A one-dimensional mixture of two Bose gases and two Fermi gases with contact repulsion

Spinless particles fill an infinite line, with ħ = 1, total density 1 and pair potentials λc δ(x − x′). We bound the ground-state energy per particle, E, at λ = 0.02, 0.1, 0.5 and 2.

Species | Density | Mass | c with A | c with B | c with C | c with D
A (boson) | 0.5 | 1 | 4 | 1 | 3 | 1
B (boson) | 0.1 | 1 | 1 | 6 | 4 | 0
C (fermion) | 0.2 | 1 | 3 | 4 | – | 4
D (fermion) | 0.2 | 1 | 1 | 0 | 4 | –

Bounds on E and e(γ) are rounded outwards (lower ones down, upper ones up). Gaps come from the printed numbers.

A Lieb–Liniger gas of density n, inverse mass μ and coupling g has the energy density μn³e(γ)/2, with γ = g/(μn). Here e rises from γ at weak coupling to π²/3, and is enclosed from its integral equation, at the unrounded γ. The lowest state of any symmetry is bosonic, so this is a lower bound for any set of species that share μ and g. Split H into such pieces, where the μ's of those that hold a species add to at most its 1/mass, and the g's of those that hold a pair to at most its λc. The pieces' energies add to a lower bound. Like fermions never meet, so their coupling counts as ∞.

λ | Piece | n | μ | g | γ | e(γ) ≥ | Energy
0.02 | ABC | 0.8 | 0.056 | 0.02 | 0.446 | 0.3326 | 0.00477
0.02 | ACD | 0.9 | 0.038 | 0.02 | 0.585 | 0.4168 | 0.00577
0.02 | AC | 0.7 | 0.048 | 0.02 | 0.595 | 0.4230 | 0.00348
0.02 | BC | 0.3 | 0.038 | 0.06 | 5.26 | 1.811 | 0.00093
0.02 | CD | 0.4 | 0.035 | 0.06 | 4.29 | 1.641 | 0.00184
0.02 | A | 0.5 | 0.858 | 0.02 | 0.0466 | 0.04248 | 0.00228
0.02 | B | 0.1 | 0.906 | 0.04 | 0.442 | 0.3295 | 0.00015
0.02 | C | 0.2 | 0.785 | ∞ | ∞ | 3.289 | 0.01033
0.02 | D | 0.2 | 0.927 | ∞ | ∞ | 3.289 | 0.01220
So E ≥ 0.0417.
0.1 | ABC | 0.8 | 0.23 | 0.1 | 0.543 | 0.3923 | 0.02310
0.1 | ACD | 0.9 | 0.18 | 0.1 | 0.617 | 0.4358 | 0.02859
0.1 | AC | 0.7 | 0.2 | 0.1 | 0.714 | 0.4906 | 0.01683
0.1 | BC | 0.3 | 0.19 | 0.3 | 5.26 | 1.811 | 0.00465
0.1 | CD | 0.4 | 0.174 | 0.3 | 4.31 | 1.646 | 0.00916
0.1 | A | 0.5 | 0.39 | 0.1 | 0.513 | 0.3738 | 0.00911
0.1 | B | 0.1 | 0.58 | 0.2 | 3.45 | 1.463 | 0.00042
0.1 | C | 0.2 | 0.026 | ∞ | ∞ | 3.289 | 0.00034
0.1 | D | 0.2 | 0.646 | ∞ | ∞ | 3.289 | 0.00850
So E ≥ 0.1007.
0.5 | ABC | 0.8 | 0.27 | 0.5 | 2.31 | 1.154 | 0.0798
0.5 | ACD | 0.9 | 0.29 | 0.5 | 1.92 | 1.020 | 0.1078
0.5 | AC | 0.7 | 0.22 | 0.5 | 3.25 | 1.414 | 0.0534
0.5 | CD | 0.4 | 0.219 | 1.5 | 17.1 | 2.645 | 0.0185
0.5 | A | 0.5 | 0.22 | 0.5 | 4.55 | 1.689 | 0.0232
0.5 | B | 0.1 | 0.73 | 2.5 | 34.2 | 2.938 | 0.0011
0.5 | C | 0.2 | 0.001 | ∞ | ∞ | 3.289 | 0.00001
0.5 | D | 0.2 | 0.491 | ∞ | ∞ | 3.289 | 0.0065
So E ≥ 0.290. Unused coupling: BC 1.5.
2 | ABC | 0.8 | 0.34 | 2 | 7.35 | 2.0810 | 0.1811
2 | ACD | 0.9 | 0.45 | 2 | 4.94 | 1.7585 | 0.2884
2 | AC | 0.7 | 0.207 | 2 | 13.8 | 2.5226 | 0.0896
2 | A | 0.5 | 0.003 | 2 | 1330 | 3.2800 | 0.0006
2 | B | 0.1 | 0.66 | 10 | 152 | 3.2047 | 0.0011
2 | C | 0.2 | 0.003 | ∞ | ∞ | 3.2898 | 0.00004
2 | D | 0.2 | 0.55 | ∞ | ∞ | 3.2898 | 0.0072
So E ≥ 0.568. Unused coupling: BC 6, CD 6.

From above, a group of species shares one Lieb–Liniger wavefunction, with μ averaged over its particles and g over its pairs. Groups that overlap are independent, and add the mean field λc n n′ for each two of their species. Separate domains divide the line; n is then the density inside one, and its energy is weighted by its share.

λ | Group | Domain (share) | n | μ | g | γ | e(γ) ≤ | Energy
0.02 | A | 1 (1) | 0.5 | 1 | 0.08 | 0.160 | 0.1345 | 0.00841
0.02 | B | 1 (1) | 0.1 | 1 | 0.12 | 1.20 | 0.7334 | 0.00037
0.02 | C | 1 (1) | 0.2 | 1 | ∞ | ∞ | 3.290 | 0.01316
0.02 | D | 1 (1) | 0.2 | 1 | ∞ | ∞ | 3.290 | 0.01316
Mean field adds 0.01380, so E ≤ 0.0489.
0.1 | A | 1 (1) | 0.5 | 1 | 0.4 | 0.800 | 0.5372 | 0.03358
0.1 | B | 1 (1) | 0.1 | 1 | 0.6 | 6.00 | 1.919 | 0.00096
0.1 | C | 1 (1) | 0.2 | 1 | ∞ | ∞ | 3.290 | 0.01316
0.1 | D | 1 (1) | 0.2 | 1 | ∞ | ∞ | 3.290 | 0.01316
Mean field adds 0.06900, so E ≤ 0.1299.
0.5 | A | 1 (0.66) | 25/33 | 1 | 2 | 2.64 | 1.254 | 0.1799
0.5 | B | 1 (0.66) | 5/33 | 1 | 3 | 19.8 | 2.720 | 0.0031
0.5 | D | 1 (0.66) | 10/33 | 1 | ∞ | ∞ | 3.290 | 0.0302
0.5 | C | 2 (0.34) | 10/17 | 1 | ∞ | ∞ | 3.290 | 0.1138
Mean field adds 0.1136, so E ≤ 0.441.
2 | A | 1 (0.73) | 50/73 | 1 | 8 | 11.7 | 2.418 | 0.2836
2 | B | 1 (0.73) | 10/73 | 1 | 12 | 87.6 | 3.145 | 0.0030
2 | D | 1 (0.73) | 20/73 | 1 | ∞ | ∞ | 3.290 | 0.0247
2 | C | 2 (0.27) | 20/27 | 1 | ∞ | ∞ | 3.290 | 0.1805
Mean field adds 0.4110, so E ≤ 0.903.

Method | λ = 0.02 | λ = 0.1 | λ = 0.5 | λ = 2
E ≥, pieces of one species (0.04 s per λ) | 0.0350 | 0.0608 | 0.126 | 0.190
E ≥, pieces of up to two species (0.1 s) | 0.0400 | 0.0926 | 0.256 | 0.447
E ≥, pieces of up to three species (0.1 s) | 0.0417 | 0.1007 | 0.290 | 0.568
E ≥, pieces of up to four species (0.1 s) | 0.0417 | 0.1007 | 0.290 | 0.568
E ≤, all independent | 0.0489 | 0.1299 | 0.472 | 1.571
E ≤, one group | 1.6450 | 1.6450 | 1.645 | 1.645
E ≤, all apart | 0.2366 | 0.4238 | 0.830 | 1.280
E ≤, best grouping | 0.0489 | 0.1299 | 0.441 | 0.903
best gap/upper bound | 15% | 22% | 34% | 37%